Barta's bound for the XXZ model on an 18-site fragment of the face-centred cubic lattice

For 18 spins 1/2, H = Σ (−SᵢˣSⱼˣ − SᵢʸSⱼʸ + 2 SᵢᶻSⱼᶻ) over 34 bonds: 1–5, 1–6, 1–9, 2–3, 2–6, 2–7, 3–6, 3–7, 3–11, 3–14, 3–15, 4–8, 4–12, 4–16, 5–8, 5–9, 5–13, 5–16, 6–9, 6–14, 7–15, 8–16, 10–13, 10–14, 10–18, 11–14, 11–15, 12–16, 12–17, 13–16, 13–17, 13–18, 14–18, 16–17. Bound the lowest energy E with total Sᶻ = 0, and the step from E to the lowest energy with Sᶻ = 1.

Bounds are rounded outwards (lower ones down, upper ones up) unless marked “about”, and the stars' minima are rounded down. Errors and the step's range come from the printed bounds.

Every exchange element is −1/2, though the graph has odd loops, so E ≥ min Hψ/ψ for any ψ > 0 on the 48,620 configurations with 9 spins down. If a counts antiparallel bonds, ψ = 1 has Hψ/ψ = 17 − 1.5a. As a is at most 26 and averages 34×2×9×9/(18×17) = 18, −22 ≤ E ≤ −10.000.

Take ψ = tᵃ with t = 1.35. Exchanging an antiparallel bond's spins adds −½t^(the change in a) to the diagonal energy. The worst configuration at 11 of the 21 values of a:
a | configurations | down spins of the worst | Hψ/ψ
26 | 4 | {1,2,3,8,9,12,13,14,15} | −9 − ½(4t⁻¹ + 10t⁻² + 2t⁻³ + 8t⁻⁴ + 2t⁻⁶) ≥ −15.001
24 | 196 | {3,5,6,7,8,10,11,12,13} | −7 − ½(6 + 6t⁻¹ + 9t⁻² + t⁻³ + 2t⁻⁴) ≥ −15.196
22 | 2464 | {1,2,5,7,11,12,13,14,16} | −5 − ½(2t² + 2t + 8 + 4t⁻¹ + 5t⁻² + t⁻³) ≥ −15.229
20 | 6656 | {1,2,4,5,7,10,11,13,16} | −3 − ½(6t² + 4t + 6 + 2t⁻¹ + 2t⁻²) ≥ −15.457
18 | 7248 | {1,3,4,6,7,8,10,12,14} | −1 − ½(t⁴ + t³ + 6t² + 4t + 4 + t⁻¹ + t⁻²) ≥ −14.704
16 | 4948 | {1,3,4,6,9,10,12,14,15} | 1 − ½(4t⁴ + 2t³ + 3t² + 2t + 3 + t⁻¹ + t⁻²) ≥ −14.332
14 | 2560 | {1,3,4,6,9,11,12,14,17} | 3 − ½(6t⁴ + 2t³ + 2t² + 4t) ≥ −13.948
12 | 1268 | {1,3,6,9,11,12,14,15,17} | 5 − ½(6t⁴ + 4t³ + 2t²) ≥ −11.708
10 | 252 | {1,3,5,6,8,9,11,14,15} | 7 − ½(t⁶ + t⁵ + 3t⁴ + 3t³ + 2t²) ≥ −8.765
8 | 128 | {1,2,3,5…9,15} | 9 − ½(2t⁶ + 2t⁵ + 2t³ + 2t²) ≥ −5.821
4 | 4 | {1,2,3,6,7,9,11,14,15} | 13 − ½(4t⁴) ≥ 6.356
The other values of a give at least −15.425, so E ≥ −15.457. Raising t worsens the row a = 20, and lowering it a = 24. Numerically, those values of a hold 11% and 11% of the true state's weight.

For comparison, a star of d bonds with Sᶻ = m has its lowest level at −Δ/4 − ½√((d+1)²/4 + (Δ² − 1)m²) if |m| ≤ (d − 1)/2, where Δ = 2 is the zz coupling. Its polarized states, at Δd/4, lie higher. H is half the sum of the stars of 3, 5 and 6 bonds around every site, with the minima −0.5 − ½√(2² + 3×1²), −0.5 − ½√(3² + 3×2²) and −0.5 − ½√(3.5² + 3×2.5²), so E ≥ ½(−12×1.823 − 4×2.792 − 2×3.284) = −19.806.

The eigenvector certifies −13.85939 ≤ E ≤ −13.85938. Barta's and Rayleigh's bounds, each optimized, with parameters counted after symmetry and errors relative to that upper end:
  tᵃ (1 parameter, 0.1 s): −15.431 (11%) and −13.537 (2.3%)
  a factor per bond (9 parameters, 0.2 s): −14.821 (6.9%) and −13.665 (1.4%)
  + pairs at distance 2 (18 parameters, 0.5 s): −14.346 (3.5%) and −13.828 (0.23%)
  + all pairs (32 parameters, 0.6 s): −14.290 (3.1%) and −13.845 (0.10%)
Rayleigh's best t is about 1.538, and at its unrounded value Barta's bound is about −24.1.

With 8 spins down, such functions give [−14.168, −13.582]. So by them alone the step lies between −14.168 + 13.845 = −0.323 and −13.582 + 14.29 = 0.708, which doesn't even show its sign. That sector's eigenvector certifies [−13.60262, −13.60261], and the two eigenvectors narrow the difference to [0.25676, 0.25678].